BHe⁶⁺ at a bond length of 1.5, lowest δ state: a short moment bootstrap, with its complete proof

An electron moves around two fixed nuclei on the z axis: A, of charge 5, at z = −0.75, and B, of charge 2, at z = 0.75. The boron nucleus is A, not B. The electron's distances are a from A and b from B. E is the lowest level with angular momentum 2 about the z axis. In atomic units, without the constant Coulomb energy between A and B,
  H = −∇²/2 + V, with V = −5/a − 2/b.
A large variational calculation gives a computed E, which guides the searches but is not used in the proofs. The task is to bound E from both sides without a basis set, by a proof that can be checked by hand.

The configurations are |a − b| ≤ 1.5 ≤ a + b. Let c = (a² + b² − 2.25)/(2ab), the cosine of the angle between the directions to A and B. The lowest state is unique and has no nodes beyond those that its symmetry forces, so it is χ times a function of a and b, where χ = (x + iy)². As ∇²χ = 0, ∇²(χf) = χΔf, where Δf = ∇²f + 2∇χ·∇f/χ. Then
  |∇a|² = 1, |∇b|² = 1, ∇a·∇b = c, Δa = 6/a, Δb = 6/b.

Let ψ be the lowest state, ⟨X⟩ the mean of X with weight |ψ|², and g = ∇ ln(ψ/χ). For any function f, ⟨f(H − E)⟩ = 0, which after integrating by parts reads
  ⟨f|g|²/2 + f(V − E) − Δf/4⟩ = 0.
For any vector field Y, integrating by parts gives
  ⟨Y·g + div Y/2⟩ = 0,
where div includes the weight |χ|², so that div(h∇v) = ∇h·∇v + hΔv. Here Y and ∇f must stay bounded near the charges, have no jumps, and grow at most like a power, so that no boundary term is left. The bootstrap keeps a few of these identities, forgets that they come from a wave function, and allows any probability distribution of the configuration and of g that satisfies them. The bound is the lowest energy of any allowed distribution. An identity that this distribution already satisfies can't improve it alone. One that it violates may not either, if other distributions tie with it. To prove a bound, add the identities with multipliers, so that f and Y become sums. Completing the square in g gives
  ⟨f(V − E) − Δf/4 + div Y/2 − |Y|²/(2f)⟩ ≤ 0, provided that f ≥ 0.
So if the function in these brackets is nowhere negative with E₀ in place of E, then (E − E₀)⟨f⟩ ≥ 0, and E ≥ E₀. “Proved” means that this was verified rigorously for all configurations by Bernstein subdivision. Proved bounds are rounded outwards, the window comes from the printed bounds, and its percentage is rounded up. Limits are for ε → 0⁺, and a vanishing probability can still add to a mean that is large there. The distributions are rounded, so they meet even the kept identities only to within about 3% of their terms.

Each round scans a list of 9 simple identities for single additions, taking each f with its matching Y. It also looks for groups, by adding all the identities up to some degree and, if they gain, dropping the least useful in turn. It sets aside additions that gain too little, are numerically doubtful, or would bring more than 6 new identities or 11 in all. Of the rest it keeps the one with the largest estimate of ln(old gap/new gap)/(n + 1), even if another has a better bound. Here n is the number of identities added, and the gap is to the computed E. Any other additions shown are picked afterwards, and only if their bounds are worse and don't nearly tie. The tests on the distributions also come afterwards, and play no part in the choice.

Start with (1), (2) and (3):
  (1) f = 1: ⟨|g|²⟩/2 − 5⟨1/a⟩ − 2⟨1/b⟩ − E = 0.
  (2) Y = ∇a: ⟨∇a·g⟩ + 3⟨1/a⟩ = 0.
  (3) Y = ∇b: ⟨∇b·g⟩ + 3⟨1/b⟩ = 0.
With f = 1 and Y = 1.67∇a + 0.667∇b, E ≥ −2.74 is proved.
The allowed distribution with the lowest energy is about this one (computed), which no wave function has:
  probability 1 at a = 2, b = 3.5 (on the axis, on the side of A), with g = −1.67∇a − 0.667∇b
  probability 0.49ε at a = 1.5 + ε, b = ε (at B), with g = −1.67∇a − 0.667∇b
  probability 0.28ε at a = ε, b = 1.5 + ε (at A), with g = −1.67∇a − 0.667∇b

Round 1. Some of the candidate identities, tested on this distribution with E = −2.74:
  (4) f = b: ⟨b|g|²⟩/2 − 3⟨1/b⟩/2 − 2 − 5⟨b/a⟩ − E⟨b⟩ = 0.
    Here the left side is 9.6 − 1.2 − 2.0 − 10.9 + 9.6 ≈ 5.1.
  (5) Y = b∇a: ⟨b∇a·g⟩ + 3⟨b/a⟩ + ⟨c⟩/2 = 0.
    Here the left side is −8.18 + 6.51 + 0.50 ≈ −1.17.
  (6) f = a: ⟨a|g|²⟩/2 − 3⟨1/a⟩/2 − 5 − 2⟨a/b⟩ − E⟨a⟩ = 0.
    Here the left side is 5.46 − 1.17 − 5.00 − 2.61 + 5.48 ≈ 2.16.
  (7) Y = a∇a: ⟨a∇a·g⟩ + 7/2 = 0.
    Here the left side is −4.67 + 3.50 ≈ −1.17.
  (8) Y = a∇b: ⟨a∇b·g⟩ + 3⟨a/b⟩ + ⟨c⟩/2 = 0.
    Here the left side is −4.67 + 3.92 + 0.50 ≈ −0.25.
  (9) Y = b∇b: ⟨b∇b·g⟩ + 7/2 = 0.
    Here the left side is −8.18 + 3.50 ≈ −4.68.
Adding identities to those kept so far would give (computed):
  (6), (7) and (8): E ≥ −2.65
  (4), (5) and (9): E ≥ −2.64
  (4), (5) and (7): E ≥ −2.36
Keep (4), (5) and (7). Leaving one of them out would give, for example (computed):
  (4) and (5) alone: E ≥ −2.64
  (4) and (7) alone: no gain (meaning under about 1% of what is left to gain)
With none left out, the optimum is near f = 1 + 0.67b and Y = (0.898 − 0.212a + 1.63b)∇a + 1.35∇b.
The search goes on, and adds identities in one more round. A short proof is then sought for each round in turn, from the last back, and this is the latest round that gives one. The best bound proved along the way, by Bernstein subdivision, is E ≥ −2.3519, with f = 1 + 0.526b and Y = (1.247 − 0.2a + 1.2b)∇a + (0.943 + 0.14a)∇b.

No short proof is found for E₀ = −2.364 or −2.37, so settle for E₀ = −2.39. Try larger and larger scales for the multipliers, rounding them to whole numbers one at a time and optimizing the rest again. The shortest proof found has f = 13 + 10b and Y = (11 − 3a + 24b)∇a + 19∇b. Then
  Δf = 60/b
  div Y = 66/a + 114/b − 21 + 144b/a + 24c
  |Y|² = (11 − 3a + 24b)² + 361 + 38c(11 − 3a + 24b)
  U = f(V − E₀) − Δf/4 + div Y/2 = −32/a + 16/b + 0.57 + 22b/a + 23.9b + 12c
No term of f is negative, so it remains to show that 2fU ≥ |Y|². Multiply by D = 100ab, which is positive:
  2DU = −2700 + 3200a − 6400b + 1200a² + 114ab + 5600b² + 4780ab²
  D|Y|² = −47025 + 12825a − 102600b + 20900a² + 48200ab + 20900b² − 5700a³ + 39000a²b + 47100ab² + 45600b³ + 900a³b − 14400a²b² + 57600ab³
  N = D(2fU − |Y|²) = 11925 + 28775a − 7600b − 5300a² − 14718ab − 12100b² + 5700a³ − 27000a²b + 16180ab² + 10400b³ − 900a³b + 14400a²b² − 9800ab³
Put a = 3v/2 + w and b = 3/2 − 3v/2 + w, with 0 ≤ v ≤ 1 and w ≥ 0. Then
  N = 8400 − 24408v + 36328w + 120663v² − 144300vw − 11028w² − 169323.75v³ + 125932.5v²w + 38955vw² + 3030w³ + 127068.75v⁴ − 60075v³w − 64800v²w² + 26700vw³ + 3700w⁴
Rounding each coefficient down gives N ≥ 10Q, where
  Q = 840 − 2450v + 3630w + 12000v² − 14500vw − 1110w² − 17000v³ + 12500v²w + 3890vw² + 303w³ + 12700v⁴ − 6010v³w − 6480v²w² + 2670vw³ + 370w⁴
    Its terms come closest to cancelling near v = 0.83, w = 0.96, so try simple squares, including some that are small there, and choose among them by linear programming:
    = 3000vw(w − v)² + (1 − w)²(1730v + 299w + 380v² + 168w²) + 300v(2w − 3v²)² + 340w(1 − v)(1 − w)² + 50(2w² − 3v²)² + 2v(1 − v)(285v + 110w² + 60vw² + 447v³w) + 10v²(1 − v)³(269 + 37w + 8w²) + w(1 − v)⁴(2991 + 1264v + 60vw) + 836(1 − v)⁵ + 4 + 80v³w + 10vw³ + 2w⁴ + 826v⁵ + 61v⁴w + 20v⁵w²
In the final forms, every term is a product of squares and of factors that are nonnegative in the allowed ranges, so N ≥ 0 everywhere, and E ≥ −2.39.

For an upper bound, try ψ = χP exp(−S), with S = α(a + b) and P a polynomial. With the parameters optimized (computed), a constant polynomial gives −2.2382.
For one more term in it, 13 candidates are tried. The best, and a few of those that do clearly worse, would give:
  b: −2.2984
  b³: −2.3258
  b⁴: −2.3084
Keep b³.
The other 12 are tried for the next term, and are listed in the same way:
  b: −2.3277
  a³: −2.3258
  ab: −2.3258
  (a + b)²: −2.3259
  b⁴: −2.3258
Keep b.

Take S = 3(a + b)/2 and P = 2 + b³ + 2b. By the variational principle E ≤ ⟨WP² + |∇P|²/2⟩/⟨P²⟩, where ⟨X⟩ is now the mean of X with weight |χ|² exp(−2S). Here
  W = V + ΔS/2 − |∇S|²/2 = −1/(2a) + 5/(2b) − 9/4 − 9c/4
  P² = 4 + 8b + 4b² + 4b³ + 4b⁴ + b⁶
  |∇P|²/2 = 2 + 6b² + 9b⁴/2
Put a = 0.75(λ + μ) and b = 0.75(λ − μ). The volume element times |χ|² is proportional to (1 − μ²)²(λ² − 1)²(λ² − μ²), with μ from −1 to 1 and λ from 1 to ∞. Every integrand is then a polynomial times exp(−kλ), and the integrals Aₙ of λⁿ exp(−kλ) obey Aₙ = A₀ + nAₙ₋₁/k.
With the exact means, ⟨P²⟩ ≈ 125.758 and ⟨WP² + |∇P|²/2⟩ ≈ −292.691, which proves E ≤ −2.3274.

Together, −2.39 ≤ E ≤ −2.3274, a window of 0.0626. The continuum for this symmetry starts at 0, so the state is bound, and the window is at most 2.7% of its binding energy.